A wire network of six cells at flux 1/4 per square

1 2 3 ·
4 5 5 6

Equal digits mark the unit squares of one cell, and thin wires follow the cells' outlines. With f = 1/4 flux quanta per square, bound the lowest eigenvalue λ of (−i d/ds − a)², where a is the vector potential along a wire and junctions are Kirchhoff. In a superconductor, λ sets the Little–Parks shift of Tc.

Bounds are rounded outwards (lower ones down, upper ones up). Percentages come from the printed bounds.

From the picture's lower left corner, the junctions are at A(1, 2), B(2, 2), C(0, 1), D(1, 1), E(2, 1), F(3, 1), G(1, 0), H(3, 0). A ring of length P whose flux is δ from an integer costs at least (2πδ/P)². Share out each wire's kinetic energy among rings:

cells enclosed | wires | P | flux | level | share | share×level ≥
3 | BE BF EF | 4 | 1/4 | π²/64 | 3/10 | 0.046
4 | CD CG DG | 4 | 1/4 | π²/64 | 1/10 | 0.015
5 | DE DG EF FH GH | 6 | 1/2 | π²/36 | 2/5 | 0.109
6 | FH FH′ | 4 | 1/4 | π²/64 | 3/5 | 0.092
1, 2 | AB AC BE CD DE | 6 | 1/2 | π²/36 | 3/10 | 0.082
1, 4 | AC AD CG DG | 6 | 1/2 | π²/36 | 3/10 | 0.082
2, 3 | AB AD BF DE EF | 6 | 1/2 | π²/36 | 1/5 | 0.054
2, 3, 4, 5, 6 | AB AD BF CD CG FH′ GH | 12 | 3/2 | π²/144 | 2/5 | 0.027

No wire's shares may exceed 1 in all, and each wire collects share×level from every ring through it. The phase θ is for later.

wire | cells beside it | ℓ | θ = 2πf∫x dy | share used | cost per probability
AB | 2 | 1 | 0 | 9/10 | 0.082 + 0.054 + 0.027 = 0.163
AC | 1 | 2 | 0 | 3/5 | 0.082 + 0.082 = 0.164
AD | 1, 2 | 1 | −π/2 | 9/10 | 0.082 + 0.054 + 0.027 = 0.163
BE | 2, 3 | 1 | −π | 3/5 | 0.046 + 0.082 = 0.128
BF | 3 | 2 | −3π/2 | 9/10 | 0.046 + 0.054 + 0.027 = 0.127
CD | 1, 4 | 1 | 0 | 4/5 | 0.015 + 0.082 + 0.027 = 0.124
CG | 4 | 2 | 0 | 4/5 | 0.015 + 0.082 + 0.027 = 0.124
DE | 2, 5 | 1 | 0 | 9/10 | 0.109 + 0.082 + 0.054 = 0.245
DG | 4, 5 | 1 | −π/2 | 4/5 | 0.015 + 0.109 + 0.082 = 0.206
EF | 3, 5 | 1 | 0 | 9/10 | 0.046 + 0.109 + 0.054 = 0.209
FH | 5, 6 | 1 | −3π/2 | 1 | 0.109 + 0.092 = 0.201
FH′ | 6 | 3 | −2π | 1 | 0.092 + 0.027 = 0.119
GH | 5 | 2 | 0 | 4/5 | 0.109 + 0.027 = 0.136

The cheapest wire bounds the whole, so λ ≥ 0.119, set by FH′. From above, London's trial state has constant modulus. If its phase winds (0, 0, 0, 0, 1, 0) times around the cells, its loop currents 2πj obey Kirchhoff's equations, with lengths as resistances and winding − flux as the source:

4j₁ − j₂ − j₄ = −1/4
−j₁ + 4j₂ − j₃ − j₅ = −1/4
−j₂ + 4j₃ − j₅ = −1/4
−j₁ + 4j₄ − j₅ = −1/4
−j₂ − j₃ − j₄ + 6j₅ − j₆ = 1 − 1/2
−j₅ + 4j₆ = −1/4

Thus j ≈ (−0.10861, −0.10230, −0.08058, −0.08215, 0.02999, −0.05500), and Σj×(right side) ≈ 0.12216. Times 4π², over the total length 19, this gives λ ≤ 0.2539. The windings (1, 0, 0, 0, 1, 0) give the next-lowest value, 0.4113.

Solving on each wire gives an exact count. The levels below k² number Σ⌊kℓ/π⌋ plus the negative pivots of the Hermitian matrix with diagonal Σ cot kℓ and off-diagonals −Σexp(iθ)/sin kℓ.

Here every kℓ is below π, so only the pivots count.

k | pivots, A to H | count
0.4736 | 4.62, 3.58, 2.97, 4.65, 3.56, 3.00, 1.71, 0.00070 | 0
0.4737 | 4.62, 3.58, 2.97, 4.65, 3.55, 3.00, 1.71, −0.0013 | 1

The count gives 0.224296 ≤ λ ≤ 0.224392. The rings reach 53% of that upper bound, and London's exceeds it by 13%.

The three methods at this and other fields:

flux f | rings' bound, best shares | λ | London's bound | windings
1/16 | 0.0203 | 0.0351 to 0.0352 | 0.0355 | (0, 0, 0, 0, 0, 0)
1/8 | 0.0732 | 0.133 to 0.134 | 0.142 | (0, 0, 0, 0, 0, 0)
3/16 | 0.0843 | 0.175 to 0.176 | 0.194 | (0, 0, 0, 0, 1, 0)
1/4 | 0.123 | 0.224296 to 0.224392 | 0.254 | (0, 0, 0, 0, 1, 0)
3/8 | 0.128 | 0.326 to 0.327 | 0.443 | (0, 1, 0, 0, 1, 0)
1/2 | 0.154 | 0.374 to 0.375 | 0.514 | (0, 1, 0, 1, 1, 0)